Choosing operators to bound the splitting between two spin states: one C–C σ bond and two C–H σ bonds of cyclopropenone with its C4–H6 bond stretched to 2.40 Å

Cyclopropenone (C₃H₂O, SMILES O=C1C=C1, with its heavy atoms numbered from the left), with its C4–H6 bond stretched from 1.07 to 2.40 Å. Bond lengths in Å: C3–C4 1.35; C3–H5 1.07. We keep 6 electrons in 6 atom-centred combinations of RHF/6-31G orbitals, and freeze the other 22. They are 1 = sp(C3→C4), 2 = sp(C4→C3), 3 = sp(C3→H5), 4 = s(H5), 5 = sp(C4→H6), 6 = s(H6).

Let a_p and b_p remove an up and a down electron from orbital p, and E_pq = a_p†a_q + b_p†b_q. Then H = Σ h_pq E_pq + ½ Σ (pq|rs) (E_pq E_rs − δ_qr E_ps) is defined by these rounded integrals, with h_pq = h_qp and (pq|rs) = (qp|rs) = (rs|pq). Any others are set to zero. That can drop small repulsion integrals, apart from their mean field, which we add to h. With that and the rounding, this H is only a model of the active space. Energies are in millihartree.
h11 = −2596, h22 = −2498, h33 = −2527, h44 = −1864, h55 = −2304, h66 = −1525, h12 = −569, h13 = −85, h14 = −38, h15 = 31, h16 = −14, h23 = 49, h24 = −89, h25 = −167, h26 = −11, h34 = −437, h35 = 6, h36 = 36, h45 = 4, h46 = 28, h56 = −46
(11|11) = 813, (11|22) = 521, (11|33) = 647, (11|44) = 377, (11|55) = 334, (11|66) = 208, (22|22) = 825, (22|33) = 370, (22|44) = 250, (22|55) = 559, (22|66) = 256, (33|33) = 836, (33|44) = 511, (33|55) = 256, (33|66) = 182, (44|44) = 818, (44|55) = 193, (44|66) = 145, (55|55) = 674, (55|66) = 289, (66|66) = 509
(12|12) = 15, (13|13) = 59, (14|14) = 9, (15|15) = 13, (23|23) = 11, (25|25) = 44, (34|34) = 13
(11|12) = 24, (11|13) = 14, (11|14) = 34, (11|15) = −59, (11|16) = −18, (11|25) = 21, (11|26) = 20, (11|34) = −23, (11|36) = 9, (11|46) = −10, (11|56) = −10, (22|12) = 23, (22|14) = 26, (22|16) = −14, (22|23) = −49, (22|24) = −9, (22|25) = 33, (22|26) = 23, (22|34) = −10, (22|46) = −15, (22|56) = −25, (33|12) = −9, (33|13) = −9, (33|14) = 8, (33|15) = −48, (33|23) = 44, (33|25) = 18, (33|26) = 13, (33|56) = −9, (44|14) = −28, (44|15) = −22, (44|23) = 25, (44|25) = 13, (44|34) = 15, (44|45) = −13, (44|46) = 15, (55|12) = −10, (55|14) = 14, (55|15) = 39, (55|23) = −29, (55|25) = −10, (55|35) = −8, (55|45) = 10, (55|46) = −10, (55|56) = −20, (66|15) = 10
(12|25) = 8, (13|35) = −8, (15|25) = −9

Let E₁ be the lowest energy of this finite-basis H for 6 electrons with total spin 0 (sector 1), and E₂ that for 6 electrons with total spin 1 (sector 2), in the same orbitals. To bound E₂ − E₁ we need both energies from both sides. ⟨H⟩ is linear in the moments γ_pq = ⟨E_pq⟩ and Γ(pq|rs) = ⟨E_pq E_rs⟩ − δ_qr γ_ps, the spin-free one- and two-electron reduced density matrices (RDMs). As H is real, we can take the state to be real, with γ_pq = γ_qp and Γ(pq|rs) = Γ(rs|pq) = Γ(qp|sr). Minimizing ⟨H⟩ over all values of the moments that meet a chosen set of necessary conditions is a semidefinite program, and gives a lower bound (the variational 2-RDM method, or bootstrap).

Our operators are the excitations E_pq, the triplet excitations M_pq = √6 b_p†a_q, the singlet pairs S_pq = b_q a_p + b_p a_q, the triplet pairs T_pq = √6 a_q a_p, the hole pairs S† and T†, and c_p = √2 a_p and c†. The square roots only clear fractions. Averaging a state over all directions of its spin leaves γ and Γ unchanged, so we always do so, for trial states too. Then γ and Γ determine the averages of our operators' products. Normal ordering gives
⟨E_pq†E_rs⟩ = δ_pr γ_qs + Γ(qp|rs)
⟨M_pq†M_rs⟩ = 3δ_pr γ_qs − Γ(qp|rs) − 2Γ(qs|rp)
⟨S_pq†S_rs⟩ = Γ(pr|qs) + Γ(ps|qr)
⟨T_pq†T_rs⟩ = Γ(pr|qs) − Γ(ps|qr)
For holes, add 2δ_pq w_rs + 2δ_rs w_pq − δ_ps w_rq − δ_rq w_ps to each Γ(pq|rs), where w = δ − γ.

The N-representability conditions that we impose are:
- Sum rules, two for the number of electrons and one for the total spin: in sector 1, Σ γ_pp = 6, Σ_r Γ(pq|rr) = 5γ_pq and Σ_r Γ(pr|rq) = −γ_pq, and in sector 2, Σ γ_pp = 6, Σ_r Γ(pq|rr) = 5γ_pq and Σ Γ(pq|qp) = −10.
- Box bounds: 0 ≤ γ_pp ≤ 2, 0 ≤ Γ(pp|qq) ≤ 4, and any other γ is within ±1 and Γ within ±2.
- ⟨A†A⟩ ≥ 0 for each single operator A above.
- The square O†O has ⟨O†O⟩ ≥ 0 for every real combination O of the operators in a chosen basis, so that their moment matrix ⟨A†B⟩ is positive semidefinite. It has a block for each type of operator, and the constant 1 counts as type E. Complete blocks give the P (S, T), Q (S†, T†) and G (E, M) conditions.

This H is small enough to diagonalize, so we do that first. To make a trial state for each sector, we take the main kets of its exact lowest state, and optimize and round their amplitudes. Each trial state, which we don't normalize, gives an upper bound. In its kets, pq creates the singlet pair a_p†b_q† + a_q†b_p†, pp creates a_p†b_p†, and a lone p creates a_p†.
ψ₁ = 50|12 33 56⟩ + 47|12 34 56⟩ + 47|22 33 56⟩ + 42|12 33 55⟩ + 42|22 34 56⟩ + 41|11 33 56⟩ + 40|11 34 56⟩ + 40|12 34 55⟩ + 38|11 34 55⟩ + 37|11 33 55⟩ + 37|22 33 55⟩ + 33|22 34 55⟩ + 31|12 44 56⟩ + 29|11 44 56⟩ + 27|11 44 55⟩ + 27|12 44 55⟩ + 26|22 44 56⟩ + 21|22 44 55⟩ + 17|22 33 66⟩ + 16|12 33 66⟩ + 15|12 34 66⟩ + 15|22 34 66⟩ + 12|11 33 66⟩ − 12|16 33 55⟩ + 11|11 34 66⟩ − 10|16 34 55⟩ − 10|26 33 55⟩ + 9|12 44 66⟩ + 9|22 44 66⟩ − 8|26 34 55⟩ + 7|11 44 66⟩ − 6|16 44 55⟩ + 4|15 33 66⟩ − 4|26 44 55⟩ − 3|11 25 33⟩ − 3|13 44 56⟩ + 3|14 33 56⟩ + 3|15 34 66⟩ + 3|25 33 66⟩ − 2|11 25 34⟩ − 2|11 26 33⟩ + 2|11 35 66⟩ + 2|11 45 66⟩ + 2|12 35 66⟩ + 2|12 45 66⟩ + 2|15 22 33⟩ − 2|23 44 56⟩ + 2|24 33 56⟩ + 2|25 34 66⟩ − |11 24 56⟩ − |11 26 34⟩ + |12 33 45⟩ − |12 46 55⟩ + |22 45 66⟩
Its energy is U₁ ≈ −10181.794, and its correlation energy, counted from the determinant of its most occupied natural orbitals, is 67. The orbitals hold 0.98, 1.00, 1.19, 0.81, 1.23 and 0.78 electrons, each rounded separately.

ψ₂ = 100|12 33 5 6⟩ + 96|12 34 5 6⟩ + 94|22 33 5 6⟩ + 84|22 34 5 6⟩ + 83|11 33 5 6⟩ + 83|11 34 5 6⟩ + 64|12 44 5 6⟩ + 59|11 44 5 6⟩ + 53|22 44 5 6⟩ − 31|33 55 1 6⟩ − 27|34 55 1 6⟩ − 25|33 55 2 6⟩ − 20|34 55 2 6⟩ − 17|44 55 1 6⟩ − 12|44 55 2 6⟩ − 10|22 33 1 5⟩ + 9|11 33 2 5⟩ + 9|11 34 2 5⟩ − 9|22 34 1 5⟩ − 8|11 66 4 5⟩ + 7|11 55 3 6⟩ − 7|11 66 3 5⟩ − 7|12 66 3 5⟩ − 7|12 66 4 5⟩ + 6|11 44 2 5⟩ + 6|11 55 4 6⟩ + 6|12 55 3 6⟩ − 6|13 44 5 6⟩ + 6|14 33 5 6⟩ − 6|22 44 1 5⟩ + 5|12 55 4 6⟩ + 5|22 55 3 6⟩ − 5|22 66 3 5⟩ − 5|22 66 4 5⟩ − 4|23 44 5 6⟩ + 4|24 33 5 6⟩ + 4|33 66 1 5⟩ + 4|33 66 2 5⟩ + 4|34 66 1 5⟩ + 4|34 66 2 5⟩ − 3|11 22 5 6⟩ − 3|11 24 5 6⟩ + 3|22 55 4 6⟩ + 3|44 66 1 5⟩ + 3|44 66 2 5⟩ − 2|12 33 4 5⟩ + 2|13 24 5 6⟩ − 2|22 33 4 5⟩ − 2|22 34 1 6⟩ − 2|22 44 1 6⟩ + |34 55 1 2⟩
Its energy is U₂ ≈ −10067.604, and its correlation energy, counted from the determinant of its most occupied natural orbitals, is 25. The orbitals hold 0.98, 0.99, 1.19, 0.81, 1.04 and 1.00 electrons, each rounded separately. We also solve each sector with complete blocks beforehand, and use those bounds and the exact energies to decide when to stop.

Each sector's gap is its U minus its lower bound, a gain is a rise of that bound, and the window on E₂ − E₁ is the sum of the two gaps. We use one basis for both sectors. We start with the operators that come nearest to annihilating ψ₁:
Block T: T12, T34, T56
Block T†: T12†, T34†, T56†
The bounds are then −16154 and −16172.

At each step we look for single operators or groups of up to three that would rule out either sector's minimizer, and shortlist them by cheap estimates that use the trial states. We try each candidate by solving both sectors again, and keep the one that narrows the window most per operator. Those that we show or work through are picked afterwards: the winner, the best for each sector alone, and a sample that favours the better ones. We give each with the lowest eigenvalue that its block would have at each sector's minimizer. It can gain only where that is negative. Choices are made before rounding, and ties or very near ties are broken arbitrarily. Gains, losses and computed bounds follow from the rounded gaps, so a very small gain or loss shows as zero. Moments, matrix entries, weights and other diagnostics are each rounded from unrounded values, so they can disagree in the last digits, or show as zero when small. Numbers are computed in floating point unless they are called proved. Proved bounds are rounded outwards, and their differences come from the printed numbers. By the minimizer we mean the optimal moments, taken near their analytic centre if they aren't unique.

The dual solution is a certificate: it writes ⟨H⟩ as the bound plus nonnegative terms, such as weighted squares. A term's slack is its value in ψ, so the slacks add up to the gap and show where the bound, or ψ, falls short. In a tight certificate, an operator's square can therefore have a large weight only if the operator nearly annihilates ψ. A certificate's split into squares isn't unique, so squares that we quote in different places can come from different splits.

Step 1. The gaps are 5972 and 6104. We try 21 candidates, and show 8.
The minimizer in sector 1 has Γ(11|23) = −2 (−0.02 in ψ₁; coefficient 0 in ⟨H⟩), Γ(11|22) = 0, Γ(11|33) = 0, Γ(12|21) = 0, Γ(12|31) = 0.20 and Γ(13|31) = 0. For O = T12 + T13,
⟨O†O⟩ = [Γ(11|22) − Γ(12|21)] + [Γ(11|33) − Γ(13|31)] + 2[Γ(11|23) − Γ(12|31)] = 0.00 + 0.00 − 4.40 = −4.40, against 1.7 in ψ₁.
add | eigenvalue in sector 1 | in sector 2 | gain in sector 1 | in sector 2
S11, S15 | −3.5 | −3.5 | 205 | 203
S22†, S23† | −5.1 | −5.1 | 270 | 269
T13 | −3.1 | −2.8 | 0 | 0
T16 | −1.7 | −1.7 | 0 | 0
T24 | −2.0 | −1.7 | 0 | 0
T26 | −3.5 | −2.8 | 0 | 0
T45 | −0.85 | −1.4 | 0 | 0
T16† | −1.7 | −1.7 | 0 | 0
We keep S22† and S23†. The new certificate in sector 1 has S22† in the square of S22† − 0.19 S23†, with weight 132, and its cross terms with S22† supply all of the coefficient −98 of Γ(22|23) in ⟨H⟩.

Step 2. The gaps are 5702 and 5835. We try 21 candidates, and show 8.
Sector 1. Slack in each block or other part of the certificate, leaving out any that rounds to zero: box bounds 4500, single operators 1084, S† 118.
Sector 1. Terms with most slack, taking at most one from each block: 106(2 − Γ(11|15)) has 206; 90(2 + Γ(15|55)) has 188; 88(2 + Γ(23|33)) has 175.
The minimizer in sector 1 has Γ(33|46) = −2 (0.00 in ψ₁; coefficient 0 in ⟨H⟩), Γ(34|63) = 1 (−0.01 in ψ₁; coefficient 0 in ⟨H⟩), Γ(33|44) = 0, Γ(33|66) = 2.00, Γ(34|43) = 0 and Γ(36|63) = −0.99. For O = T34 + 0.6 T36,
⟨O†O⟩ = [Γ(33|44) − Γ(34|43)] + 0.36[Γ(33|66) − Γ(36|63)] + 1.2[Γ(33|46) − Γ(34|63)] = 0.00 + 1.08 − 3.60 = −2.52, against 0.52 in ψ₁.
add | eigenvalue 1 | eigenvalue 2 | gain 1 | gain 2
M11, M51 | −4.7 | −4.7 | 200 | 187
S15, S55 | −3.5 | −3.5 | 175 | 173
S11† | −4.0 | −4.0 | 30 | 30
S12†, S25† | −9.4 | −9.4 | 238 | 238
T36 | −2.2 | −1.4 | 0 | 0
T14† | −2.1 | −2.1 | 0 | 0
T35† | −2.3 | −2.9 | 0 | 0
T36† | −2.2 | −1.5 | 0 | 0
We keep S12† and S25†. The operator S12† + S22† puts an electron into the bonding combination of sp(C3→C4) and sp(C4→C3), φ1 + φ2 (where φ_p is orbital p), which already holds 1.97 electrons. So its square averages to only 0.050 in ψ₁, against 1.1 for S12† alone. The new certificate in sector 1 has S12† in the square of S12† + 0.59 S22† + 0.41 S25†, with weight 19, and its cross terms with S12† supply all of the coefficient 46 of Γ(12|22) in ⟨H⟩.

Step 3. The gaps are 5464 and 5597. We try 23 candidates, and show 6.
The minimizer in sector 1 has Γ(15|55) = −2 (0.08 in ψ₁; coefficient 78 in ⟨H⟩, counting every term with this moment), Γ(11|55) = 2.00, Γ(15|51) = −0.99 and Γ(55|55) = 0. For O = S55 + 0.9 S15,
⟨O†O⟩ = 2Γ(55|55) + 0.81[Γ(11|55) + Γ(15|51)] + 3.6Γ(15|55) = 0.00 + 0.82 − 7.20 = −6.38, against 1.9 in ψ₁.
add | eigenvalue 1 | eigenvalue 2 | gain 1 | gain 2
M15, M55 | −4.7 | −4.7 | 186 | 167
S15, S25, S55 | −7.7 | −7.7 | 377 | 362
S15, S55 | −3.5 | −3.5 | 193 | 178
S15†, S55† | −10 | −10 | 522 | 508
S35† | −2.4 | −1.6 | 0 | 0
T46† | −2.4 | −3.0 | 0 | 0
We keep S15† and S55†.

Step 4. The gaps are 4942 and 5089. We try 22 candidates, and show 6.
Sector 1. The off-diagonal moments that lower the minimizer's energy most, relative to ψ₁, are γ25 = 1 (0.07 in ψ₁; coefficient −334 in ⟨H⟩), Γ(11|15) = 2 (0.05 in ψ₁; coefficient −118 in ⟨H⟩) and Γ(15|33) = 2 (0.12 in ψ₁; coefficient −96 in ⟨H⟩).
Sector 2. Terms with most slack: 88(2 + Γ(23|33)) has 175; 170(1 − γ13) has 172; 178(1 − γ24) has 172.
Sector 2. Off the diagonal, the energy is lowered most by γ25 = 1 (0.14 in ψ₂; coefficient −334 in ⟨H⟩), Γ(11|15) = 2 (0.07 in ψ₂; coefficient −118 in ⟨H⟩), Γ(15|33) = 2 (0.15 in ψ₂; coefficient −96 in ⟨H⟩) and Γ(23|33) = −2 (−0.01 in ψ₂; coefficient 88 in ⟨H⟩).
The minimizer in sector 1 has Γ(11|12) = −2 (0.48 in ψ₁; coefficient 48 in ⟨H⟩), γ11 = 1, γ12 = 1, γ22 = 1, Γ(11|11) = 0, Γ(11|22) = 0.10 and Γ(12|21) = 0.10. For O = S11† + S12†,
⟨O†O⟩ = [4 − 4γ11 + 2Γ(11|11)] + [2 − γ11 − γ22 + Γ(11|22) + Γ(12|21)] + 2[2Γ(11|12) − 2γ12] = 0.00 + 0.20 − 12.00 = −11.80, against less than 0.1 in ψ₁.
add | eigenvalue 1 | eigenvalue 2 | gain 1 | gain 2
M11, M12, M15 | −12 | −10 | 255 | 257
S23, S33 | −3.5 | −3.5 | 171 | 172
S11† | −9.4 | −9.0 | 325 | 331
T14† | −2.2 | −2.1 | 0 | 0
T25† | −2.7 | −4.5 | 38 | 54
T35† | −2.3 | −2.9 | 0 | 0
We keep S11†, which puts a singlet pair into sp(C3→C4).

Step 5. The gaps are 4617 and 4758. We try 21 candidates, and show 5.
The minimizer in sector 1 has Γ(35|55) = 2 (0.00 in ψ₁; coefficient −16 in ⟨H⟩), γ35 = −1 (0.00 in ψ₁; coefficient 12 in ⟨H⟩), γ33 = 1, γ55 = 1, Γ(33|55) = 1.02, Γ(35|53) = 0.96 and Γ(55|55) = 0.03. For O = S55† − 0.9 S35†,
⟨O†O⟩ = [4 − 4γ55 + 2Γ(55|55)] + 0.81[2 − γ33 − γ55 + Γ(33|55) + Γ(35|53)] − 1.8[2Γ(35|55) − 2γ35] = 0.06 + 1.60 − 10.80 = −9.14, against 0.41 in ψ₁.
add | eigenvalue 1 | eigenvalue 2 | gain 1 | gain 2
S23, S33 | −3.5 | −3.5 | 171 | 171
S33† | −7.8 | −7.4 | 254 | 255
S35† | −5.9 | −5.6 | 36 | 37
S44† | −4.0 | −4.0 | 18 | 18
T35† | −2.3 | −2.9 | 0 | 0
We keep S33†, which puts a singlet pair into sp(C3→H5).

Step 6. The gaps are 4363 and 4503. We try 23 candidates, and show 9.
Sector 2. Slack by part: box bounds 3271, single operators 847, S† 300, T 24, T† 61.
The minimizer in sector 2 has γ36 = −1 (−0.05 in ψ₂; coefficient 72 in ⟨H⟩). For A = T34† and B = T46†,
⟨A†A⟩ = 6 − 3γ33 − 3γ44 + Γ(33|44) − Γ(34|43) = 0
⟨A†B⟩ = 3γ36 + Γ(34|46) − Γ(36|44) = −2.40, ⟨B†B⟩ = 6 − 3γ44 − 3γ66 + Γ(44|66) − Γ(46|64) = 0.08
So O = A + B has ⟨O†O⟩ = −4.7, against 1.6 in ψ₂.
add | eigenvalue 1 | eigenvalue 2 | gain 1 | gain 2
E32, E44, E55 | −3.4 | −3.4 | 240 | 240
M41, M44 | −6.5 | −5.8 | 80 | 84
M44, M45, M46 | −13 | −12 | 118 | 114
S14, S44 | −3.4 | −4.0 | 140 | 143
S13† | −6.3 | −6.4 | 102 | 102
S16† | −2.2 | −2.3 | 29 | 28
S35† | −6.4 | −5.9 | 85 | 83
T16† | −1.0 | −4.1 | 0 | 10
T46† | −2.4 | −2.9 | 0 | 0
We keep S13†, which puts a singlet pair into sp(C3→C4) and sp(C3→H5). The new certificate in sector 2 has S13† in the square of S13† + 0.05 S11† − 0.03 S33†, with weight 150, and its cross terms with S13† supply all of the coefficient 28 of Γ(11|13) in ⟨H⟩.

Step 7. The gaps are 4261 and 4401. We try 23 candidates, and show 9.
Sector 1. Slack by part: box bounds 2941, single operators 996, S† 323, T 1.
The minimizer in sector 2 has Γ(22|26) = −2 (−0.02 in ψ₂; coefficient 46 in ⟨H⟩), γ22 = 1, γ26 = 0, γ66 = 1, Γ(22|22) = 0.05, Γ(22|66) = 0.84 and Γ(26|62) = 0.72. For O = S22† + 0.8 S26†,
⟨O†O⟩ = [4 − 4γ22 + 2Γ(22|22)] + 0.64[2 − γ22 − γ66 + Γ(22|66) + Γ(26|62)] + 1.6[2Γ(22|26) − 2γ26] = 0.10 + 1.00 − 6.40 = −5.30, against 1.3 in ψ₂.
add | eigenvalue 1 | eigenvalue 2 | gain 1 | gain 2
E15, E33, E66 | −3.4 | −3.3 | 257 | 238
M44, M45, M46 | −13 | −12 | 118 | 114
S14† | −2.2 | −2.6 | 62 | 71
S26† | −3.5 | −3.5 | 57 | 57
S35† | −7.4 | −6.6 | 121 | 130
S44† | −5.7 | −5.7 | 44 | 44
T15 | −2.7 | −2.3 | 10 | 10
T15† | −5.7 | −5.7 | 24 | 23
T46† | −2.4 | −2.9 | 0 | 0
We keep S35†, which puts a singlet pair into sp(C3→H5) and sp(C4→H6).

Step 8. The gaps are 4140 and 4271. We try 24 candidates, and show 7.
The minimizer in sector 1 has Γ(15|66) = −2 (0.09 in ψ₁; coefficient 20 in ⟨H⟩), Γ(15|33) = 2 (0.12 in ψ₁; coefficient −96 in ⟨H⟩), Γ(33|66) = 1.98 (0.94 in ψ₁), γ33 = 1, γ55 = 1, γ66 = 1, Γ(15|51) = −1, Γ(33|33) = 0.02 and Γ(66|66) = 0. For O = E15 − 0.8 E33 + 0.8 E66,
⟨O†O⟩ = [γ55 + Γ(15|51)] + 0.64[γ33 + Γ(33|33)] + 0.64[γ66 + Γ(66|66)] − 1.6Γ(15|33) + 1.6Γ(15|66) − 1.28Γ(33|66) = 0.00 + 0.65 + 0.64 − 3.20 − 3.20 − 2.53 = −7.64, against 1.1 in ψ₁.
add | eigenvalue 1 | eigenvalue 2 | gain 1 | gain 2
E11, E15, E66 | −3.5 | −3.5 | 278 | 295
E15, E33, E66 | −3.4 | −3.4 | 233 | 224
S24† | −1.8 | −2.0 | 15 | 15
S26† | −3.5 | −3.6 | 57 | 57
T24 | −3.3 | −1.7 | 34 | 0
T26 | −4.8 | −2.7 | 57 | 0
T16† | −3.1 | −4.1 | 26 | 26
We keep E11, E15 and E66. The new certificate in sector 2 has E11 in the square of E66 − 0.92 E11 + 0.43 E15, with weight 74, and its cross terms with E11 supply −58 of the coefficient −118 of Γ(11|15) in ⟨H⟩.

Step 9. The gaps are 3862 and 3976. We try 20 candidates, and show 7.
The minimizer in sector 1 has Γ(34|44) = −2 (0.37 in ψ₁; coefficient 30 in ⟨H⟩) and Γ(44|45) = 2 (0.00 in ψ₁; coefficient −26 in ⟨H⟩). For A = M44, B = M45 and C = M43,
⟨A†A⟩ = 3γ44 − 3Γ(44|44) = 3
⟨A†B⟩ = 3γ45 − 3Γ(44|45) = −9, ⟨B†B⟩ = 3γ55 − 2Γ(44|55) − Γ(45|54) = 0.25
⟨A†C⟩ = 3γ34 − 3Γ(34|44) = 9, ⟨B†C⟩ = 3γ35 − Γ(34|45) − 2Γ(35|44) = 4.00, ⟨C†C⟩ = 3γ33 − 2Γ(33|44) − Γ(34|43) = 3
So O = A + 0.9B − 0.8C has ⟨O†O⟩ = −31, against 1.9 in ψ₁.
add | eigenvalue 1 | eigenvalue 2 | gain 1 | gain 2
E26 | −2.8 | −2.7 | 53 | 32
E33 | −2.2 | −2.2 | 210 | 201
E52 | −2.2 | −2.1 | 51 | 51
E55 | −1.2 | −1.2 | 154 | 125
M43, M44, M45 | −13 | −11 | 94 | 81
S14, S44 | −3.7 | −3.7 | 141 | 140
T25† | −4.1 | −4.0 | 47 | 45
We keep E33, which counts the electrons in sp(C3→H5). To see why E66 and E33 go together, note that E66|12 33 56⟩ = 0.5 E33|12 33 56⟩. So this ket of ψ₁ is annihilated by E66 − 0.5 E33. Its square averages to 0.37 in ψ₁, against 0.86 for E66 alone. The new certificate in sector 1 has E33 in the square of E66 − 0.64 E11 − 0.5 E33 + 0.28 E15, with weight 130, and its cross terms with E33 supply −36 of the coefficient −96 of Γ(15|33) in ⟨H⟩.

Step 10. The gaps are 3652 and 3775. We try 21 candidates, and show 8.
Sector 1. Off the diagonal, the energy is lowered most by γ25 = 1 (0.07 in ψ₁; coefficient −334 in ⟨H⟩), γ24 = 1 (0.02 in ψ₁; coefficient −178 in ⟨H⟩) and γ13 = 1 (−0.02 in ψ₁; coefficient −170 in ⟨H⟩).
The minimizer in sector 2 has Γ(11|55) = 2.00 (1.00 in ψ₂), Γ(33|55) = 2 (1.23 in ψ₂), Γ(11|33) = 0.32 (1.14 in ψ₂), γ11 = 1.01, γ33 = 1, γ55 = 1.01, Γ(11|11) = 0.42, Γ(33|33) = 0.07 and Γ(55|55) = 0.11. For O = E55 − 0.7 E33 − 0.6 E11,
⟨O†O⟩ = [γ55 + Γ(55|55)] + 0.49[γ33 + Γ(33|33)] + 0.36[γ11 + Γ(11|11)] − 1.4Γ(33|55) − 1.2Γ(11|55) + 0.84Γ(11|33) = 1.12 + 0.52 + 0.51 − 2.80 − 2.40 + 0.27 = −2.78, against 0.53 in ψ₂.
add | eigenvalue 1 | eigenvalue 2 | gain 1 | gain 2
E22 | −2.2 | −2.4 | 99 | 102
E26, E55 | −4.7 | −4.7 | 309 | 296
E41 | −3.2 | −3.4 | 84 | 80
E52, E55, E62 | −5.6 | −5.4 | 470 | 449
E55 | −1.8 | −1.8 | 240 | 238
S11, S14 | −3.5 | −3.6 | 87 | 85
S44† | −5.6 | −5.6 | 44 | 44
T26 | −4.0 | −2.1 | 54 | 0
We keep E55, which counts the electrons in sp(C4→H6). The sum E55 + E66 counts the electrons in sp(C4→H6) and s(H6) together, and that number fluctuates much less than its parts: its variance is 0.018 in ψ₁, against 0.25 for E55 alone. The new certificate in sector 1 has E55 in the square of E66 − 0.96 E11 − 0.81 E33 + 0.79 E55 + 0.38 E15, with weight 57, and its cross terms with E55 supply 34 of the coefficient 78 of Γ(15|55) in ⟨H⟩.

Step 11. The gaps are 3412 and 3537. We try 21 candidates, and show 10.
Sector 1. Terms with most slack: 178(1 − γ24) has 174; 160(1 − γ13) has 163; 173(1 − γ25) has 161.
The minimizer in sector 2 has Γ(23|33) = −1.21 (−0.01 in ψ₂; coefficient 88 in ⟨H⟩), γ23 = −1 (−0.02 in ψ₂; coefficient 98 in ⟨H⟩), γ22 = 0.95, γ33 = 1, Γ(23|32) = −0.95 and Γ(33|33) = 0.09. For O = E32 + 0.8 E33,
⟨O†O⟩ = [γ22 + Γ(23|32)] + 0.64[γ33 + Γ(33|33)] + 1.6[γ23 + Γ(23|33)] = 0.00 + 0.70 − 3.54 = −2.84, against 1.5 in ψ₂.
add | eigenvalue 1 | eigenvalue 2 | gain 1 | gain 2
E12 | −2.9 | −2.5 | 32 | 28
E23 | −2.4 | −2.3 | 155 | 149
E32 | −3.0 | −2.9 | 175 | 172
E41 | −3.4 | −3.3 | 95 | 87
E44 | −1.7 | −1.6 | 171 | 155
E52 | −2.9 | −2.9 | 159 | 156
E64 | −3.2 | −3.9 | 66 | 68
M11, M41 | −4.5 | −4.8 | 76 | 78
S44† | −5.6 | −5.5 | 44 | 44
T25†, T35† | −7.5 | −8.0 | 149 | 145
We keep E32, which moves an electron from sp(C4→C3) to sp(C3→H5).

Step 12. The gaps are 3237 and 3365. We try 20 candidates, and show 10.
Sector 2. Slack by part: box bounds 2560, single operators 505, E 101, S† 199.
Sector 2. Off the diagonal, the energy is lowered most by γ25 = 1 (0.14 in ψ₂; coefficient −334 in ⟨H⟩), γ13 = 1 (−0.01 in ψ₂; coefficient −170 in ⟨H⟩) and γ24 = 1 (0.03 in ψ₂; coefficient −178 in ⟨H⟩).
The minimizer in sector 2 has Γ(23|44) = −2 (−0.04 in ψ₂; coefficient 50 in ⟨H⟩), Γ(44|55) = 2 (0.84 in ψ₂), Γ(23|55) = 0.95 (−0.02 in ψ₂; coefficient −58 in ⟨H⟩), γ22 = 0.92, γ44 = 1, γ55 = 1.08, Γ(23|32) = −0.25, Γ(44|44) = 0 and Γ(55|55) = 0.29. For O = E44 + 0.9 E32 − 0.8 E55,
⟨O†O⟩ = [γ44 + Γ(44|44)] + 0.81[γ22 + Γ(23|32)] + 0.64[γ55 + Γ(55|55)] + 1.8Γ(23|44) − 1.6Γ(44|55) − 1.44Γ(23|55) = 1.00 + 0.54 + 0.88 − 3.60 − 3.20 − 1.37 = −5.75, against 0.72 in ψ₂.
add | eigenvalue 1 | eigenvalue 2 | gain 1 | gain 2
E31 | −1.9 | −2.1 | 135 | 117
E41 | −3.3 | −3.4 | 96 | 90
E44 | −2.6 | −2.5 | 269 | 258
E52 | −3.0 | −3.0 | 166 | 162
E62 | −3.7 | −3.9 | 72 | 53
M44, M45, M46 | −13 | −12 | 132 | 117
S11, S14 | −3.5 | −3.4 | 87 | 84
S22, S25 | −2.0 | −2.0 | 153 | 156
T15† | −6.6 | −7.3 | 21 | 24
T25† | −4.5 | −4.5 | 31 | 29
We keep E44, which counts the electrons in s(H5). The sum E33 + E44 counts the electrons in sp(C3→H5) and s(H5) together, and that number fluctuates much less than its parts: its variance is 0.0021 in ψ₁, against 0.40 for E44 alone. The new certificate in sector 1 has E44 in the square of E33 + 0.99 E44 − 0.96 E55 + 0.37 E32 + …, with weight 65, and its cross terms with E44 supply 47 of the coefficient 50 of Γ(23|44) in ⟨H⟩.

Step 13. The gaps are 2968 and 3107. We try 21 candidates, and show 7.
The minimizer in sector 2 has Γ(22|44) = 1.86 (0.78 in ψ₂), Γ(22|33) = 1.77 (1.19 in ψ₂), γ22 = 0.93, γ33 = 0.93, γ44 = 1, Γ(22|22) = 0, Γ(33|33) = 0.02, Γ(33|44) = 0.26 and Γ(44|44) = 0. For O = E22 − 0.7 E33 − 0.7 E44,
⟨O†O⟩ = [γ22 + Γ(22|22)] + 0.49[γ33 + Γ(33|33)] + 0.49[γ44 + Γ(44|44)] − 1.4Γ(22|33) − 1.4Γ(22|44) + 0.98Γ(33|44) = 0.93 + 0.47 + 0.49 − 2.48 − 2.60 + 0.25 = −2.94, against 0.61 in ψ₂.
add | eigenvalue 1 | eigenvalue 2 | gain 1 | gain 2
E12 | −3.5 | −3.4 | 61 | 55
E14, E22, E41 | −7.6 | −8.1 | 682 | 700
E14, E41 | −6.8 | −7.3 | 294 | 304
E22 | −1.8 | −1.9 | 302 | 320
E41 | −3.6 | −4.0 | 193 | 202
E46 | −3.7 | −4.2 | 126 | 126
S14, S44 | −3.5 | −3.9 | 138 | 142
We keep E22, which counts the electrons in sp(C4→C3). Note that E22|12 33 5 6⟩ = 0.5 E33|12 33 5 6⟩. So this ket of ψ₂ is annihilated by E22 − 0.5 E33. Its square averages to 0.69 in ψ₂, against 1.4 for E22 alone. The new certificate in sector 2 has E22 in the square of E22 − 0.55 E44 − 0.53 E33 − 0.36 E32 + …, with weight 131, and its cross terms with E22 supply −95 of the coefficient −98 of Γ(22|23) in ⟨H⟩.

Step 14. The gaps are 2666 and 2787. We try 22 candidates, and show 10.
The minimizer in sector 1 has Γ(34|34) = −2 (0.39 in ψ₁; coefficient 13 in ⟨H⟩), Γ(11|34) = 2 (0.95 in ψ₁; coefficient −46 in ⟨H⟩), Γ(34|43) = −0.90 (0.56 in ψ₁; coefficient 13 in ⟨H⟩), γ11 = 0.71, γ33 = 1.15, γ44 = 0.97 and Γ(11|11) = 0. For O = E34 + E43 − 0.9 E11,
⟨O†O⟩ = [γ44 + Γ(34|43)] + [γ33 + Γ(34|43)] + 0.81[γ11 + Γ(11|11)] + 2Γ(34|34) − 3.6Γ(11|34) = 0.07 + 0.25 + 0.58 − 4.00 − 7.20 = −10.30, against 1.6 in ψ₁.
add | eigenvalue 1 | eigenvalue 2 | gain 1 | gain 2
E14 | −4.9 | −5.0 | 315 | 311
E14, E41 | −7.7 | −7.7 | 380 | 380
E31 | −1.6 | −1.7 | 125 | 98
E34, E43 | −5.9 | −6.0 | 299 | 291
E56 | −4.6 | −4.5 | 171 | 157
E64 | −4.0 | −4.7 | 170 | 170
E65 | −3.7 | −3.4 | 124 | 112
M44, M45, M46 | −13 | −12 | 135 | 116
S14, S44 | −3.9 | −4.0 | 142 | 143
S44† | −5.6 | −5.6 | 44 | 43
We keep E14, which moves an electron from s(H5) to sp(C3→C4). The new certificate in sector 1 has E14 in the square of E44 − 0.6 E11 − 0.56 E14 − 0.4 E22 + …, with weight 69, and its cross terms with E14 supply 31 of the coefficient 52 of Γ(14|22) in ⟨H⟩.

Step 15. The gaps are 2351 and 2476. We try 21 candidates, and show 7.
Sector 1. Slack by part: box bounds 1881, single operators 107, E 249, S† 114.
Sector 1. Terms with most slack: 178(1 − γ24) has 174; 160(1 − γ13) has 163.
The minimizer in sector 1 has Γ(34|44) = −2 (0.37 in ψ₁; coefficient 30 in ⟨H⟩), Γ(34|43) = −0.99 (0.56 in ψ₁; coefficient 13 in ⟨H⟩), Γ(22|34) = 2 (0.96 in ψ₁; coefficient −20 in ⟨H⟩), γ22 = 0.68, γ44 = 0.99, Γ(22|22) = 0, Γ(22|44) = 0.71 and Γ(44|44) = 0. For O = E34 − 0.7 E22 + 0.7 E44,
⟨O†O⟩ = [γ44 + Γ(34|43)] + 0.49[γ22 + Γ(22|22)] + 0.49[γ44 + Γ(44|44)] − 1.4Γ(22|34) + 1.4Γ(34|44) − 0.98Γ(22|44) = 0.00 + 0.33 + 0.49 − 2.80 − 2.80 − 0.70 = −5.48, against 1.0 in ψ₁.
add | eigenvalue 1 | eigenvalue 2 | gain 1 | gain 2
E26 | −4.4 | −4.7 | 186 | 185
E34 | −4.0 | −4.0 | 189 | 184
E52 | −3.5 | −3.6 | 144 | 137
E54 | −3.8 | −3.9 | 89 | 88
E64 | −3.9 | −4.8 | 161 | 174
E65 | −3.6 | −3.7 | 122 | 121
M43, M44, M45 | −12 | −11 | 84 | 82
We keep E34, which moves an electron from s(H5) to sp(C3→H5). The new certificate in sector 1 has E34 in the square of E34 − 0.84 E11 − 0.43 E22 + 0.38 E44 + …, with weight 31, and its cross terms with E34 supply 23 of the coefficient 30 of Γ(34|44) in ⟨H⟩.

Step 16. The gaps are 2162 and 2292. We try 19 candidates, and show 7.
Sector 1. Off the diagonal, the energy is lowered most by γ25 = 1 (0.07 in ψ₁; coefficient −334 in ⟨H⟩), γ24 = 1 (0.02 in ψ₁; coefficient −178 in ⟨H⟩), γ13 = 1 (−0.02 in ψ₁; coefficient −170 in ⟨H⟩) and Γ(22|26) = −2 (−0.03 in ψ₁; coefficient 46 in ⟨H⟩).
The minimizer in sector 2 has Γ(22|46) = 2 (−0.02 in ψ₂; coefficient −30 in ⟨H⟩), Γ(46|66) = −2 (−0.03 in ψ₂; coefficient 0 in ⟨H⟩), γ22 = 0.85, γ66 = 1.04, Γ(22|22) = 0.09, Γ(22|66) = 0.94, Γ(46|64) = −0.98 and Γ(66|66) = 0.08. For O = E46 − 0.7 E22 + 0.7 E66,
⟨O†O⟩ = [γ66 + Γ(46|64)] + 0.49[γ22 + Γ(22|22)] + 0.49[γ66 + Γ(66|66)] − 1.4Γ(22|46) + 1.4Γ(46|66) − 0.98Γ(22|66) = 0.06 + 0.46 + 0.55 − 2.80 − 2.80 − 0.92 = −5.45, against 0.81 in ψ₂.
add | eigenvalue 1 | eigenvalue 2 | gain 1 | gain 2
E12 | −3.3 | −2.7 | 54 | 32
E26 | −4.2 | −4.7 | 170 | 180
E43 | −2.7 | −2.5 | 119 | 107
E46 | −4.2 | −4.8 | 174 | 181
E52 | −3.7 | −3.7 | 142 | 135
E62 | −4.3 | −4.8 | 125 | 136
S11, S16 | −4.0 | −3.9 | 71 | 68
We keep E46, which moves an electron from s(H6) to s(H5).

Step 17. The gaps are 1988 and 2111. We try 20 candidates, and show 7.
Sector 2. Slack by part: box bounds 1678, single operators 74, E 252, S† 107.
Sector 2. Terms with most slack: 178(1 − γ24) has 172; 160(1 − γ13) has 162.
The minimizer in sector 2 has Γ(26|66) = 2 (0.02 in ψ₂; coefficient 0 in ⟨H⟩), Γ(26|33) = −2 (−0.03 in ψ₂; coefficient 26 in ⟨H⟩), γ33 = 1.04, γ66 = 1.07, Γ(26|62) = −0.96, Γ(33|33) = 0.21, Γ(33|66) = 1.20 and Γ(66|66) = 0.14. For O = E26 + 0.7 E33 − 0.7 E66,
⟨O†O⟩ = [γ66 + Γ(26|62)] + 0.49[γ33 + Γ(33|33)] + 0.49[γ66 + Γ(66|66)] + 1.4Γ(26|33) − 1.4Γ(26|66) − 0.98Γ(33|66) = 0.11 + 0.61 + 0.59 − 2.80 − 2.80 − 1.18 = −5.47, against 0.65 in ψ₂.
add | eigenvalue 1 | eigenvalue 2 | gain 1 | gain 2
E12 | −3.1 | −3.7 | 46 | 41
E16 | −3.2 | −3.1 | 110 | 100
E24 | −2.7 | −2.7 | 58 | 49
E26 | −4.4 | −4.8 | 166 | 183
E56 | −4.0 | −4.6 | 150 | 168
S44† | −5.5 | −5.5 | 43 | 44
T15† | −6.1 | −6.4 | 18 | 18
We keep E26, which moves an electron from s(H6) to sp(C4→C3).

Step 18. The gaps are 1822 and 1928. We try 20 candidates, and show 9.
The minimizer in sector 2 has Γ(55|56) = 2 (0.01 in ψ₂; coefficient −40 in ⟨H⟩), γ56 = 1 (0.01 in ψ₂; coefficient −92 in ⟨H⟩), γ55 = 1.11, γ66 = 1.05, Γ(55|55) = 0.29 and Γ(56|65) = −0.99. For O = E56 − 0.8 E55,
⟨O†O⟩ = [γ66 + Γ(56|65)] + 0.64[γ55 + Γ(55|55)] − 1.6[γ56 + Γ(55|56)] = 0.06 + 0.90 − 4.80 = −3.84, against 0.69 in ψ₂.
add | eigenvalue 1 | eigenvalue 2 | gain 1 | gain 2
E21 | −2.8 | −3.0 | 81 | 59
E43 | −2.6 | −2.7 | 118 | 107
E45 | −2.8 | −2.9 | 81 | 75
E56 | −4.5 | −4.7 | 164 | 175
E65 | −3.6 | −3.9 | 117 | 132
S11, S16 | −3.7 | −3.6 | 68 | 67
S44, S45 | −3.9 | −3.9 | 52 | 52
S55, S56 | −3.2 | −3.6 | 63 | 72
S34† | −2.3 | −2.8 | 57 | 57
We keep E56, which moves an electron from s(H6) to sp(C4→H6).

Step 19. The gaps are 1658 and 1753. We try 18 candidates, and show 6.
The minimizer in sector 1 has Γ(45|55) = −2 (0.01 in ψ₁; coefficient 20 in ⟨H⟩), γ45 = −1 (0.01 in ψ₁; coefficient 8 in ⟨H⟩), γ44 = 0.87, γ55 = 1.11, Γ(45|54) = −0.87 and Γ(55|55) = 0.34. For O = E54 + 0.8 E55,
⟨O†O⟩ = [γ44 + Γ(45|54)] + 0.64[γ55 + Γ(55|55)] + 1.6[γ45 + Γ(45|55)] = 0.00 + 0.93 − 4.80 = −3.87, against 1.5 in ψ₁.
add | eigenvalue 1 | eigenvalue 2 | gain 1 | gain 2
E21 | −2.8 | −3.3 | 85 | 64
E25 | −3.6 | −3.6 | 157 | 138
E43 | −2.6 | −2.7 | 110 | 106
E52 | −3.6 | −3.6 | 181 | 155
E54 | −4.1 | −4.1 | 96 | 95
S34† | −2.6 | −2.8 | 59 | 58
We keep E52, which moves an electron from sp(C4→C3) to sp(C4→H6).

Step 20. The gaps are 1477 and 1598. We try 21 candidates, and show 5.
The minimizer in sector 2 has Γ(13|33) = 1.03 (−0.01 in ψ₂; coefficient −18 in ⟨H⟩), γ13 = 1 (−0.01 in ψ₂; coefficient −170 in ⟨H⟩), γ11 = 0.94, γ33 = 0.98, Γ(13|31) = −0.94 and Γ(33|33) = 0. For O = E31 − 0.8 E33,
⟨O†O⟩ = [γ11 + Γ(13|31)] + 0.64[γ33 + Γ(33|33)] − 1.6[γ13 + Γ(13|33)] = 0.00 + 0.63 − 3.25 = −2.62, against 1.6 in ψ₂.
add | eigenvalue 1 | eigenvalue 2 | gain 1 | gain 2
E24 | −3.0 | −2.9 | 77 | 57
E31 | −2.0 | −2.0 | 124 | 149
E43 | −2.7 | −2.6 | 110 | 124
E61 | −2.2 | −2.6 | 52 | 83
S44† | −5.5 | −5.3 | 43 | 42
We keep E31, which moves an electron from sp(C3→C4) to sp(C3→H5).

With 25 operators added, the gaps are 1353 and 1449. We stop here to keep the program small. Complete blocks would leave 5.44 and 5.69.

The sum-of-squares certificate for the conditions that we chose, rounded to rational numbers and verified in exact arithmetic, proves E₁ ≥ −11535. These are some of its main squares:
weight | operator | slack
171 | E66 − 0.41 E33 − 0.38 E11 − 0.29 E44 + … | 54
151 | E44 − 0.67 E22 − 0.36 E55 − 0.29 E14 + … | 55
49 | S55† + 0.54 S25† + 0.22 S22† + 0.2 S15† + … | 9
26 | S12† + 0.45 S11† + 0.41 S22† + 0.18 S25† + … | 2
The sum E33 + E44 counts the electrons in sp(C3→H5) and s(H5) together, and that number fluctuates much less than its parts: its variance is 0.0021 in ψ₁, against 0.40 for E33 alone.

The sum-of-squares certificate for the conditions that we chose, rounded to rational numbers and verified in exact arithmetic, proves E₂ ≥ −11517. These are some of its main squares:
weight | operator | slack
179 | E66 − 0.45 E33 − 0.41 E11 − 0.28 E44 + … | 18
150 | E44 − 0.67 E22 − 0.3 E55 − 0.29 E14 + … | 53
53 | S55† + 0.4 S25† + 0.26 S15† + 0.21 S22† + … | 2
27 | S12† + 0.44 S11† + 0.4 S22† + 0.25 S25† + … | 3
The sum E33 + E44 counts the electrons in sp(C3→H5) and s(H5) together, and that number fluctuates much less than its parts: its variance is 0.0073 in ψ₂, against 0.41 for E33 alone.

With the trial states, we have proved −11535 ≤ E₁ ≤ −10181 and −11517 ≤ E₂ ≤ −10067, and so −1336 ≤ E₂ − E₁ ≤ 1468. That doesn't decide which is lower. This holds for this rounded H, and is not a bound for the real molecule. Our earlier diagonalization gave E₂ − E₁ ≈ 116.